Rydberg blockade on a 16-site fragment of the face-centred cubic lattice, at detuning Δ = 3

Among 16 atoms, the blockaded pairs are 1–7, 1–9, 2–4, 2–8, 2–10, 3–4, 3–10, 3–11, 3–12, 4–10, 4–12, 5–6, 5–7, 5–13, 5–14, 6–8, 6–14, 7–9, 7–13, 7–14, 7–15, 8–10, 8–16, 9–11, 9–15, 10–12, 10–16, 11–12, 13–14, 13–15. No such pair may be doubly excited. In units of half the Rabi frequency, H = −Σ σˣᵢ − Δk on the allowed configurations, where k counts excited atoms and Δ = 3. Bound the lowest energy E₀.

Bounds, including those on Hψ/ψ, ⟨k⟩ and the cliques' levels, are rounded outwards (lower ones down, upper ones up). Widths come from the printed bounds.

Keeping the blockade only inside the cliques {1,7,9}, {2,4}, {3,11,12}, {5,6,14}, {8,10,16}, {13,15} enlarges the space, which can only lower the energy. Each clique is then a superatom whose drive grows as √size, with lowest level −(3 + √(9 + 4×3))/2 > −3.792 and −(3 + √(9 + 4×2))/2 > −3.562, so E₀ ≥ −4×3.792 − 2×3.562 = −22.292.

Off-diagonal elements are ≤ 0, so E₀ ≥ min Hψ/ψ for any ψ > 0 (Barta). The N(k) configurations with k excitations leave at most F(k) atoms free to be excited. Take ψ = 1.26ᵏ. Then Hψ/ψ (last column) is lowest for an excited set that leaves the most free:
k | N | such a set | its free atoms | F | −k/1.26 − 3k − 1.26F ≥
0 | 1 | {} | {1…16} | 16 | −20.16
1 | 16 | {1} | {2…6,8,10…16} | 13 | −20.18
2 | 90 | {1,15} | {2…6,8,10,11,12,14,16} | 11 | −21.45
3 | 216 | {1,2,16} | {3,5,6,11…15} | 8 | −21.47
4 | 229 | {1,2,15,16} | {3,5,6,11,12,14} | 6 | −22.74
5 | 108 | {1,2,3,15,16} | {5,6,14} | 3 | −22.75
6 | 20 | {1,2,3,5,15,16} | {} | 0 | −22.77
So this ψ gives E₀ ≥ −22.77. From above, ψ = 2.8ᵏ weights the rows by N×7.84ᵏ, mostly k = 3 (1.18%), k = 4 (9.81%), k = 5 (36.28%) and k = 6 (52.67%). The unrounded weights give ⟨k⟩ ≥ 5.403, so E₀ ≤ −(3 + 2/2.8)⟨k⟩ ≤ −20.06.

Now let ψ be any function of k. Barta gives E₀ ≥ −22.67 if every ratio r(k) = ψ(k+1)/ψ(k) has F(k)r(k) ≤ 22.67 − 3k − k/r(k−1). Rounding each down:
  r(0) = 22.67/16 → 1.416
  r(1) = (22.67 − 3 − 1/1.416)/13 → 1.458
  r(2) = (22.67 − 6 − 2/1.458)/11 → 1.39
  r(3) = (22.67 − 9 − 3/1.39)/8 → 1.438
  r(4) = (22.67 − 12 − 4/1.438)/6 → 1.314
  r(5) = (22.67 − 15 − 5/1.314)/3 → 1.288
and finally 22.67 − 18 − 6/1.288 ≈ 0.012 ≥ 0. This is a tridiagonal eigenproblem with squared off-diagonals (k+1)F(k) = 16, 26, 33, 32, 30, 18. Rayleigh's upper bound replaces F(k) by its mean (k+1)N(k+1)/N(k), giving 16, 2²×90/16 ≈ 22.5, 3²×216/90 ≈ 21.6, 4²×229/216 ≈ 17.0, 5²×108/229 ≈ 11.8, 6²×20/108 ≈ 6.67.

Or each excited atom brings its own factor:
atoms | neighbours | factor | true occupation ≈
1, 16 | 1: {7,9} | 1.84 | 0.90
2, 15 | 2: {4,8,10} | 1.84 | 0.78
6, 11 | 6: {5,8,14} | 1.49 | 0.41
3, 5, 12, 14 | 3: {4,10,11,12} | 1.18 | 0.21
4, 13 | 4: {2,3,10,12} | 1.59 | 0.11
8, 9 | 8: {2,6,10,16} | 1.59 | 0.01
7, 10 | 7: {1,5,9,13,14,15} | 0.23 | 0.0004
Of the 680 configurations, none is worse than the first of these three:
  {6,7,10,11} excited, none free: −12 − 2/1.49 − 2/0.23 ≥ −22.038
  {1,10,11,15} excited, {5,6,14} free: −12 − 2/1.84 − 1/0.23 − 1/1.49 − 2×1.18 − 1.49 ≥ −21.956
  {1,5,10,11,15} excited, none free: −15 − 2/1.84 − 1/1.18 − 1/0.23 − 1/1.49 ≥ −21.954
So E₀ ≥ −22.038, against −22.77 with one factor.

Barta's and Rayleigh's bounds, each optimized separately, with parameters counted after symmetry and widths relative to the 2.9312 that driving provably gains below −18:
  ψ(k), from the two tridiagonal eigenvalues (6 parameters): [−22.6645, −20.0817], 88%
  a factor per excited atom (7 parameters): [−21.8680, −20.8743], 34%
  × a function of k (12 parameters): [−21.7432, −20.8748], 30%
  × a factor per free atom (18 parameters, 0.2 s): [−21.0727, −20.9242], 5.1%
  × second-neighbour pair factors (26 parameters, 0.2 s): [−21.0199, −20.9253], 3.2%
  eigenvector (all 680 configurations): [−20.9313, −20.9312]

Eigenvectors also give E₀ ≥ −19.6258 at Δ = 2.75 and −22.2577 at 3.25. By concavity in Δ, the ground state's ⟨k⟩ lies between 4(20.9312 − 19.6258) = 5.2216 and 4(22.2577 − 20.9312) = 5.306. So a measurement finds one of the 20 maximum independent sets with probability ≥ ⟨k⟩ − 5 ≥ 0.2216 (numerically 0.46).